Several small T2′ blocks in place of one large one

Example 1: thioformaldehyde, in 6-31G

Thioformaldehyde (CH₂S, SMILES C=S). Its nuclei are fixed at these points, in Å:
C 0 0 1.023
S 0 0 −0.582
H3 0 −0.922 1.59
H4 0 0.922 1.59
We keep 12 electrons in 20 localized RHF/6-31G orbitals, and freeze 12 core electrons. Filled in Hartree–Fock: 1 = σ(C–S), 2 = πx(C–S), 3 = σ(C–H3), 4 = σ(C–H4), 5 = s(S), 6 = py(S). Empty: 7 = σ*(C–S), 8 = πx*(C–S), 9 = σ*(C–H3), 10 = σ*(C–H4). Outer (empty, and beyond the valence shells): 11–14 = s, px, py, pz on C; 15–18 = s, px, py, pz on S; 19 = s on H3; 20 = s on H4.

H is the Hamiltonian in these orbitals, defined by its integrals rounded to doubles, and E₀ is its lowest singlet energy, in this finite basis and not the continuum. Energies are in millihartree, measured from the Hartree–Fock energy, rounded to −436.45633 hartree. Hartree–Fock means the solution that our iterations reach, which need not be the lowest. Bounds are proved, rounding errors included, and other numbers are only computed. The bounds are rounded outwards, and the windows between them come from the printed numbers. A solve can stop short of its optimum, usually by under 0.1 millihartree, so two solves of the same program can differ slightly.

A lower bound L comes from a semidefinite program that writes H − L as a sum of squares, plus terms that vanish at this electron number and spin. The P, Q and G conditions supply the squares O†O in which O is a sum of terms a_p a_q (P), of terms a†_p a†_q (Q), or of terms a†_p a_q and a constant (G). The T2′ condition supplies (C + u)†(C + u) + (C + v)(C + v)†, whose three-body parts cancel. Here C is a sum of cubic terms a†_p a_q a_r, and u and v are sums of single annihilators. We use the doublet part of T2′, in which C has spin ½ and is a sum of terms E_pq a_r, where E_pq = a†_p↑ a_q↑ + a†_p↓ a_q↓. The dual program minimizes the energy over one- and two-electron density matrices that give the vanishing terms a zero mean and no allowed square a negative one. No real state need have these relaxed density matrices. A square's mean is a quadratic form in its coefficients, so each condition says that this form's matrix has no negative eigenvalue. To write it, we normal-order the terms with respect to Hartree–Fock, and count distinct products of spin-orbital operators as orthonormal.

An upper bound comes from a trial state, for which we try two or more choices of orbitals and starting point, suggested by a rough solve with T2′, and keep the most promising. Apart from the bound, we compute the state's second-order perturbation correction, from a random sample of its terms if there are too many to sum.

A selected-CI trial state of about 1 million determinants in localized orbitals gives E₀ ≤ −173.5, and second-order perturbation theory would lower its energy by 0.15. P, Q and G give E₀ ≥ −222.2, so the window between the bounds is 48.7 wide.

The whole T2′ matrix has rows for 20³ = 8000 index triples pqr. It gives E₀ ≥ −175.0, a window of 1.5. Diagonalizing a matrix costs the cube of its size, so it can be cheaper to impose positivity on several smaller blocks of it, which may overlap. Each C then holds the triples of one block, with u and v ranging over all orbitals. We count the cost as the sum of the cubes of the blocks' sizes, relative to 8000³. Some blocks are built from these groups of orbitals. A group's change in occupation is the sum of |occupation − Hartree–Fock occupation| over its orbitals.
group | orbitals | change in occupation in the trial state
σ(C–S) | 1, 7 | 0.063
πx(C–S) | 2, 8 | 0.221
C–H bonds | 3, 4, 9, 10 | 0.104
filled(S) | 5, 6 | 0.037
outer(heavy atoms) | 11–18 | 0.046
outer(H) | 19, 20 | 0.005

We first compare some ways to form the blocks. For each block we give its number of triples, and its lowest eigenvalue at the relaxed density matrices of P, Q and G. Eigenvalues are in thousandths. A negative eigenvalue is a violation, and any above −0.05 is shown as 0. In a pattern such as o†oe, the letters say whether p, q and r are occupied (o) or empty (e) in Hartree–Fock, with q and r in either order, and ∗ is any orbital.

(a) One block for each group, holding the triples with p in that group.
σ(C–S): 800, −7.8; πx(C–S): 800, −8.8; C–H bonds: 1600, −13.0; filled(S): 800, −4.7; outer(heavy atoms): 3200, −3.4; outer(H): 800, −0.3.
The cost is 0.076, and E₀ ≥ −209.0, a window of 35.5.

(b) One block for each group, holding the triples with q or r in that group.
σ(C–S): 1520, −12.4; πx(C–S): 1520, −17.6; C–H bonds: 2880, −15.9; filled(S): 1520, −5.4; outer(heavy atoms): 5120, −8.5; outer(H): 1520, −0.6.
The cost is 0.34, and E₀ ≥ −192.4, a window of 18.9.

(c) One block for each group, holding the triples with any index in that group.
σ(C–S): 2168, −14.8; πx(C–S): 2168, −20.4; C–H bonds: 3904, −21.7; filled(S): 2168, −10.9; outer(heavy atoms): 6272, −9.4; outer(H): 2168, −2.4.
The cost is 0.68, and E₀ ≥ −185.1, a window of 11.6.

(d) One block for each group, holding the triples with at least two indices in that group.
σ(C–S): 224, −3.3; πx(C–S): 224, −4.7; C–H bonds: 832, −9.4; filled(S): 224, −0.7; outer(heavy atoms): 2816, −2.6; outer(H): 224, 0.
The cost is 0.045, and E₀ ≥ −216.3, a window of 42.8.

(e) One block for each group, holding the triples with p and at least one of q and r in that group.
σ(C–S): 152, −2.4; πx(C–S): 152, −2.5; C–H bonds: 576, −8.4; filled(S): 152, −0.2; outer(heavy atoms): 2048, −1.9; outer(H): 152, 0.
The cost is 0.017, and E₀ ≥ −219.0, a window of 45.5.

(f) One block for each pattern of occupied and empty orbitals.
o†oo: 216, −3.8; o†oe: 1008, −8.3; o†ee: 1176, −17.7; e†oo: 504, −13.9; e†oe: 2352, −7.8; e†ee: 2744, −2.9.
The cost is 0.071, and E₀ ≥ −199.1, a window of 25.6.

(g) One block for each number of occupied orbitals among q and r.
∗†oo: 720, −14.4; ∗†oe: 3360, −9.2; ∗†ee: 3920, −18.5.
The cost is 0.19, and E₀ ≥ −190.5, a window of 17.0.

Of those with at least four blocks and a cost under 0.2, (f) is the best, so we start from it and merge blocks. Each round tries several pairs, and keeps the merger that gains most. The tables give the merged block's lowest and fifth-lowest eigenvalues, at the relaxed density matrices before the merger. A round's candidates are the mergers that keep the cost under 0.8. If there are more than ten, we find the five lowest eigenvalues for each, and try the seven with the lowest sum and three others at random. We stop once we have 96% of the whole matrix's gain, or when a round has fewer than two candidates.

Round 1, with the blocks B1 = o†oo, B2 = o†oe, B3 = o†ee, B4 = e†oo, B5 = e†oe and B6 = e†ee. We try 10 of the 15 candidates.
merger | triples | lowest eigenvalue | fifth
B1+B2 | 1224 | −5.5 | −1.6
B1+B3 | 1392 | −6.1 | −3.4
B1+B5 | 2568 | −4.3 | −3.1
B1+B6 | 2960 | −2.0 | −0.5
B2+B3 | 2184 | −8.4 | −4.2
B2+B4 | 1512 | −3.7 | −1.1
B2+B5 | 3360 | −5.6 | −3.2
B3+B5 | 3528 | −4.2 | −2.5
B3+B6 | 3920 | −5.1 | −2.5
B4+B5 | 2856 | −6.6 | −2.5
Gains (here and below, from the unrounded bounds), largest first: B4+B5 7.2, B3+B5 6.6, B2+B4 4.5, B2+B3 4.3, B2+B5 4.2, B3+B6 3.8, B1+B3 2.9, B1+B5 2.5, B1+B2 0.66, B1+B6 0.23.
With B4+B5 the cost is 0.091, and E₀ ≥ −191.9, a window of 18.4.

Round 2, with the blocks B1 = o†oo, B2 = o†oe, B3 = o†ee, B4 = e†oo + e†oe and B5 = e†ee.
merger | triples | lowest eigenvalue | fifth
B1+B2 | 1224 | −5.1 | −1.9
B1+B3 | 1392 | −5.9 | −2.6
B1+B4 | 3072 | −5.5 | −3.7
B1+B5 | 2960 | −0.7 | −0.1
B2+B3 | 2184 | −7.5 | −4.3
B2+B4 | 3864 | −4.7 | −3.4
B2+B5 | 3752 | −3.0 | −2.2
B3+B4 | 4032 | −4.4 | −2.6
B3+B5 | 3920 | −2.0 | −0.4
B4+B5 | 5600 | −5.5 | −2.2
Gains, largest first: B1+B4 6.9, B2+B4 6.4, B3+B4 6.2, B2+B3 4.5, B4+B5 3.6, B1+B3 2.6, B2+B5 1.4, B3+B5 0.89, B1+B2 0.75, B1+B5 0.07.
With B1+B4 the cost is 0.10, and E₀ ≥ −185.0, a window of 11.5.

Round 3, with the blocks B1 = o†oo + e†oo + e†oe, B2 = o†oe, B3 = o†ee and B4 = e†ee.
merger | triples | lowest eigenvalue | fifth
B1+B2 | 4080 | −5.1 | −2.6
B1+B3 | 4248 | −7.3 | −2.8
B1+B4 | 5816 | −5.2 | −1.9
B2+B3 | 2184 | −3.3 | −0.6
B2+B4 | 3752 | −2.3 | −0.9
B3+B4 | 3920 | −1.6 | −0.3
Gains, largest first: B1+B3 5.4, B1+B2 4.5, B1+B4 3.1, B2+B3 1.4, B3+B4 0.61, B2+B4 0.57.
With B1+B3 the cost is 0.19, and E₀ ≥ −179.6, a window of 6.1.

Round 4, with the blocks B1 = o†oo + o†ee + e†oo + e†oe, B2 = o†oe and B3 = e†ee.
merger | triples | lowest eigenvalue | fifth
B1+B2 | 5256 | −3.1 | −1.1
B1+B3 | 6992 | −2.2 | −0.8
B2+B3 | 3752 | −0.6 | −0.2
Gains, largest first: B1+B2 2.7, B1+B3 2.0, B2+B3 0.00.
With B1+B2 the cost is 0.32, and E₀ ≥ −176.8, a window of 3.3.

Leaving aside the mergers that we didn't keep, the choices that nothing as cheap beats are, in order of cost, (e), (d), (f), round 1, round 2, round 3, round 4 and the whole matrix, whose cost is 1.

Example 2: thioacetaldehyde, in the valence orbitals of 6-31G

The definitions and methods carry over from above, with every symbol now referring to this example.

Thioacetaldehyde (C₂H₄S, SMILES CC=S, with its heavy atoms numbered from the left). Its nuclei are fixed at these points, in Å:
C1 −0.243 −1.611 0
C2 0.527 −0.349 0
S −0.128 1.127 0
H4 0.02 −2.204 0.877
H5 0.02 −2.204 −0.877
H6 −1.313 −1.415 0
H7 1.61 −0.447 0
We keep 18 electrons in 16 localized RHF/6-31G valence orbitals, freeze 14 core electrons and leave out everything beyond the span of the intrinsic atomic orbitals (built on a minimal ANO-RCC basis). Filled in Hartree–Fock: 1 = σ(C1–C2), 2 = σ(C1–H4), 3 = σ(C1–H5), 4 = σ(C1–H6), 5 = σ(C2–S), 6 = πz(C2–S), 7 = σ(C2–H7), 8 = s(S), 9 = p(S). Empty: 10 = σ*(C1–C2), 11 = σ*(C1–H4), 12 = σ*(C1–H5), 13 = σ*(C1–H6), 14 = σ*(C2–S), 15 = πz*(C2–S), 16 = σ*(C2–H7).

Energies are in millihartree, measured from the Hartree–Fock energy, rounded to −475.48698 hartree.

A selected-CI trial state of about 1 million determinants in localized orbitals gives E₀ ≤ −172.9, and second-order perturbation theory would lower its energy by 0.03. P, Q and G give E₀ ≥ −227.0, so the window between the bounds is 54.1 wide.

The whole T2′ matrix has rows for 16³ = 4096 index triples pqr. It gives E₀ ≥ −174.4, a window of 1.5. We count the cost as the sum of the cubes of the blocks' sizes, relative to 4096³. Some blocks are built from these groups of orbitals.
group | orbitals | change in occupation in the trial state
σ(C1–C2) | 1, 10 | 0.049
C1–H bonds | 2–4, 11–13 | 0.138
σ(C2–S) | 5, 14 | 0.057
πz(C2–S) | 6, 15 | 0.191
σ(C2–H7) | 7, 16 | 0.047
filled(S) | 8, 9 | 0.010

(a) One block for each group, holding the triples with p in that group.
σ(C1–C2): 512, −11.1; C1–H bonds: 1536, −18.9; σ(C2–S): 512, −9.2; πz(C2–S): 512, −8.3; σ(C2–H7): 512, −11.2; filled(S): 512, −2.0.
The cost is 0.062, and E₀ ≥ −198.5, a window of 25.6.

(b) One block for each group, holding the triples with q or r in that group.
σ(C1–C2): 960, −21.5; C1–H bonds: 2496, −25.9; σ(C2–S): 960, −12.4; πz(C2–S): 960, −16.0; σ(C2–H7): 960, −16.9; filled(S): 960, −2.7.
The cost is 0.29, and E₀ ≥ −186.5, a window of 13.6.

(c) One block for each group, holding the triples with p and at least one of q and r in that group.
σ(C1–C2): 120, −4.2; C1–H bonds: 936, −16.2; σ(C2–S): 120, −3.4; πz(C2–S): 120, −2.8; σ(C2–H7): 120, −4.7; filled(S): 120, 0.
The cost is 0.012, and E₀ ≥ −210.6, a window of 37.7.

(d) One block for each group, holding the triples with both q and r in that group.
σ(C1–C2): 64, −4.0; C1–H bonds: 576, −13.2; σ(C2–S): 64, −1.7; πz(C2–S): 64, −2.1; σ(C2–H7): 64, −4.0; filled(S): 64, 0.
The cost is 0.0028, and E₀ ≥ −213.5, a window of 40.6.

(e) One block for each pattern of occupied and empty orbitals.
o†oo: 729, −7.6; o†oe: 1134, −10.8; o†ee: 441, −21.2; e†oo: 567, −20.3; e†oe: 882, −10.3; e†ee: 343, −4.5.
The cost is 0.041, and E₀ ≥ −193.1, a window of 20.2.

(f) One block for each number of occupied orbitals among q and r.
∗†oo: 1296, −21.0; ∗†oe: 2016, −11.7; ∗†ee: 784, −21.9.
The cost is 0.16, and E₀ ≥ −184.7, a window of 11.8.

Of those with at least four blocks and a cost under 0.2, (e) is the best, so we start from it and merge blocks.

Round 1, with the blocks B1 = o†oo, B2 = o†oe, B3 = o†ee, B4 = e†oo, B5 = e†oe and B6 = e†ee. We try 10 of the 15 candidates.
merger | triples | lowest eigenvalue | fifth
B1+B2 | 1863 | −5.3 | −3.6
B1+B3 | 1170 | −6.0 | −4.2
B2+B3 | 1575 | −7.7 | −5.4
B2+B4 | 1701 | −8.0 | −4.2
B2+B5 | 2016 | −5.9 | −4.2
B3+B4 | 1008 | −0.7 | −0.2
B3+B5 | 1323 | −6.1 | −4.1
B3+B6 | 784 | −5.7 | −2.2
B4+B5 | 1449 | −8.0 | −5.2
B4+B6 | 910 | −8.6 | −3.6
Gains (here and below, from the unrounded bounds), largest first: B2+B4 7.1, B3+B5 5.4, B2+B5 5.3, B2+B3 4.7, B4+B5 4.7, B3+B6 3.0, B1+B3 2.9, B4+B6 2.7, B1+B2 1.8, B3+B4 0.55.
With B2+B4 the cost is 0.089, and E₀ ≥ −186.0, a window of 13.1.

Round 2, with the blocks B1 = o†oo, B2 = o†oe + e†oo, B3 = o†ee, B4 = e†oe and B5 = e†ee.
merger | triples | lowest eigenvalue | fifth
B1+B2 | 2430 | −4.8 | −2.0
B1+B3 | 1170 | −2.2 | −1.1
B1+B4 | 1611 | −1.7 | −1.1
B1+B5 | 1072 | −0.6 | 0
B2+B3 | 2142 | −5.2 | −3.1
B2+B4 | 2583 | −5.8 | −3.6
B2+B5 | 2044 | −4.0 | −2.5
B3+B4 | 1323 | −1.1 | −0.5
B3+B5 | 784 | −3.0 | −1.2
B4+B5 | 1225 | −2.5 | −0.9
Gains, largest first: B2+B4 4.6, B2+B3 3.4, B1+B2 2.6, B3+B5 1.6, B2+B5 1.4, B3+B4 1.3, B1+B3 1.2, B1+B4 0.52, B4+B5 0.25, B1+B5 0.01.
With B2+B4 the cost is 0.26, and E₀ ≥ −181.4, a window of 8.5.

Round 3, with the blocks B1 = o†oo, B2 = o†oe + e†oo + e†oe, B3 = o†ee and B4 = e†ee.
merger | triples | lowest eigenvalue | fifth
B1+B2 | 3312 | −2.9 | −1.5
B1+B3 | 1170 | −1.0 | −0.4
B1+B4 | 1072 | 0 | 0
B2+B3 | 3024 | −2.4 | −1.2
B2+B4 | 2926 | −2.7 | −1.2
B3+B4 | 784 | −0.3 | 0
Gains, largest first: B1+B2 4.3, B2+B3 3.6, B2+B4 1.4, B1+B3 0.41, B3+B4 0.21, B1+B4 0.01.
With B1+B2 the cost is 0.53, and E₀ ≥ −177.1, a window of 4.2.

Round 4, with the blocks B1 = o†oo + o†oe + e†oo + e†oe, B2 = o†ee and B3 = e†ee.
merger | triples | lowest eigenvalue | fifth
B1+B2 | 3753 | −2.8 | −0.6
B1+B3 | 3655 | −2.5 | −0.7
B2+B3 | 784 | −0.2 | −0.1
Gains, largest first: B1+B2 2.0, B1+B3 0.87, B2+B3 0.20.
With B1+B2 the cost is 0.77, and E₀ ≥ −175.1, a window of 2.2.

Leaving aside the mergers that we didn't keep, the choices that nothing as cheap beats are, in order of cost, (d), (c), (e), round 1, (f), round 2, round 3, round 4 and the whole matrix, whose cost is 1.

Example 3: thioformamide, in the valence orbitals of 6-31G

The definitions and methods carry over from above, with every symbol now referring to this example.

Thioformamide (CH₃NS, SMILES NC=S). Its nuclei are fixed at these points, in Å:
N 0.249 −1.518 0
C −0.502 −0.412 0
S 0.109 1.096 0
H4 1.252 −1.416 0
H5 −0.149 −2.441 0
H6 −1.575 −0.58 0
We keep 18 electrons in 15 localized RHF/6-31G valence orbitals, freeze 14 core electrons and leave out everything beyond the span of the intrinsic atomic orbitals (built on a minimal ANO-RCC basis). Filled in Hartree–Fock: 1 = σ(N–C), 2 = πz(N–C), 3 = σ(N–H4), 4 = σ(N–H5), 5 = σ(C–S), 6 = πz(C–S), 7 = σ(C–H6), 8 = s(S), 9 = p(S). Empty: 10 = σ*(N–C), 11 = πz*(N–C–S), 12 = σ*(N–H4), 13 = σ*(N–H5), 14 = σ*(C–S), 15 = σ*(C–H6).

Energies are in millihartree, measured from the Hartree–Fock energy, rounded to −491.50047 hartree.

A selected-CI trial state of about 500,000 determinants in localized orbitals gives E₀ ≤ −160.5, and second-order perturbation theory would lower its energy by 0.02. P, Q and G give E₀ ≥ −207.3, so the window between the bounds is 46.8 wide.

The whole T2′ matrix has rows for 15³ = 3375 index triples pqr. It gives E₀ ≥ −162.0, a window of 1.5. We count the cost as the sum of the cubes of the blocks' sizes, relative to 3375³. Some blocks are built from these groups of orbitals.
group | orbitals | change in occupation in the trial state
σ(N–C) | 1, 10 | 0.047
πz(N–C) | 2 | 0.028
N–H bonds | 3, 4, 12, 13 | 0.087
σ(C–S) | 5, 14 | 0.057
πz(C–S) | 6 | 0.050
σ(C–H6) | 7, 15 | 0.046
filled(S) | 8, 9 | 0.011
πz(N–C–S) | 11 | 0.078

(a) One block for each group, holding the triples with at least two indices in that group.
σ(N–C): 164, −4.6; πz(N–C): 43, 0; N–H bonds: 592, −9.8; σ(C–S): 164, −3.4; πz(C–S): 43, 0; σ(C–H6): 164, −4.8; filled(S): 164, 0; πz(N–C–S): 43, 0.
The cost is 0.0059, and E₀ ≥ −196.6, a window of 36.1.

(b) One block for each group, holding the triples with p and at least one of q and r in that group.
σ(N–C): 112, −3.6; πz(N–C): 29, 0; N–H bonds: 416, −9.0; σ(C–S): 112, −2.3; πz(C–S): 29, 0; σ(C–H6): 112, −3.9; filled(S): 112, 0; πz(N–C–S): 29, 0.
The cost is 0.0020, and E₀ ≥ −200.3, a window of 39.8.

(c) One block for each group, holding the triples with both q and r in that group.
σ(N–C): 60, −2.5; πz(N–C): 15, 0; N–H bonds: 240, −7.0; σ(C–S): 60, −2.0; πz(C–S): 15, 0; σ(C–H6): 60, −3.4; filled(S): 60, 0; πz(N–C–S): 15, 0.
The cost is 3.8×10⁻⁴, and E₀ ≥ −201.6, a window of 41.1.

(d) One block for each group, holding the triples with one of q and r in that group and the other occupied.
σ(N–C): 525, −9.0; πz(N–C): 255, −1.7; N–H bonds: 1020, −12.4; σ(C–S): 525, −7.7; πz(C–S): 255, −0.6; σ(C–H6): 525, −11.0; filled(S): 480, −0.6; πz(N–C–S): 270, −4.3.
The cost is 0.043, and E₀ ≥ −187.8, a window of 27.3.

(e) One block for each pattern of occupied and empty orbitals.
o†oo: 729, −6.1; o†oe: 972, −9.2; o†ee: 324, −14.7; e†oo: 486, −16.6; e†oe: 648, −8.5; e†ee: 216, −3.6.
The cost is 0.045, and E₀ ≥ −181.1, a window of 20.6.

(f) One block for each number of occupied orbitals among q and r.
∗†oo: 1215, −17.3; ∗†oe: 1620, −10.4; ∗†ee: 540, −15.5.
The cost is 0.16, and E₀ ≥ −173.0, a window of 12.5.

(g) One block for occupied p and one for empty p.
o†∗∗: 2025, −21.5; e†∗∗: 1350, −24.2.
The cost is 0.28, and E₀ ≥ −169.5, a window of 9.0.

Of those with at least four blocks and a cost under 0.2, (e) is the best, so we start from it and merge blocks.

Round 1, with the blocks B1 = o†oo, B2 = o†oe, B3 = o†ee, B4 = e†oo, B5 = e†oe and B6 = e†ee. We try 10 of the 15 candidates.
merger | triples | lowest eigenvalue | fifth
B1+B3 | 1053 | −5.3 | −2.9
B1+B4 | 1215 | −4.4 | −2.6
B1+B5 | 1377 | −3.1 | −2.6
B2+B3 | 1296 | −5.7 | −4.7
B2+B4 | 1458 | −5.7 | −4.0
B2+B5 | 1620 | −5.2 | −3.5
B2+B6 | 1188 | −3.2 | −2.1
B3+B6 | 540 | −4.6 | −1.6
B4+B5 | 1134 | −7.1 | −4.6
B4+B6 | 702 | −9.3 | −4.2
Gains (here and below, from the unrounded bounds), largest first: B2+B4 6.7, B2+B3 5.4, B2+B5 4.3, B1+B4 3.8, B4+B5 3.5, B3+B6 2.9, B1+B3 2.8, B4+B6 2.2, B1+B5 1.9, B2+B6 1.8.
With B2+B4 the cost is 0.099, and E₀ ≥ −174.4, a window of 13.9.

Round 2, with the blocks B1 = o†oo, B2 = o†oe + e†oo, B3 = o†ee, B4 = e†oe and B5 = e†ee.
merger | triples | lowest eigenvalue | fifth
B1+B2 | 2187 | −4.2 | −1.8
B1+B3 | 1053 | −1.8 | −0.7
B1+B4 | 1377 | −1.6 | −1.0
B1+B5 | 945 | −0.4 | 0
B2+B3 | 1782 | −4.0 | −3.0
B2+B4 | 2106 | −4.7 | −3.1
B2+B5 | 1674 | −3.8 | −2.1
B3+B4 | 972 | −0.9 | −0.4
B3+B5 | 540 | −2.5 | −0.8
B4+B5 | 864 | −1.6 | −0.4
Gains, largest first: B2+B3 4.1, B2+B4 3.9, B1+B2 3.0, B2+B5 1.8, B3+B5 1.5, B3+B4 1.4, B1+B3 1.0, B1+B4 0.49, B4+B5 0.15, B1+B5 0.00.
With B2+B3 the cost is 0.16, and E₀ ≥ −170.3, a window of 9.8.

Round 3, with the blocks B1 = o†oo, B2 = o†oe + o†ee + e†oo, B3 = e†oe and B4 = e†ee.
merger | triples | lowest eigenvalue | fifth
B1+B2 | 2511 | −1.9 | −1.1
B1+B3 | 1377 | −1.2 | −0.7
B1+B4 | 945 | −0.1 | 0
B2+B3 | 2430 | −3.9 | −2.7
B2+B4 | 1998 | −3.6 | −2.2
B3+B4 | 864 | −1.1 | −0.4
Gains, largest first: B2+B4 5.7, B2+B3 4.0, B1+B2 1.9, B1+B3 0.20, B3+B4 0.07, B1+B4 0.00.
With B2+B4 the cost is 0.22, and E₀ ≥ −164.6, a window of 4.1.

Round 4, with the blocks B1 = o†oo, B2 = o†oe + o†ee + e†oo + e†ee and B3 = e†oe.
merger | triples | lowest eigenvalue | fifth
B1+B2 | 2727 | −1.0 | −0.6
B1+B3 | 1377 | −0.2 | 0
B2+B3 | 2646 | −0.8 | −0.4
Gains, largest first: B2+B3 1.4, B1+B2 1.2, B1+B3 0.00.
With B2+B3 the cost is 0.49, and E₀ ≥ −163.2, a window of 2.7.

Leaving aside the mergers that we didn't keep, the choices that nothing as cheap beats are, in order of cost, (c), (b), (a), (d), (e), round 1, round 2, round 3, round 4 and the whole matrix, whose cost is 1.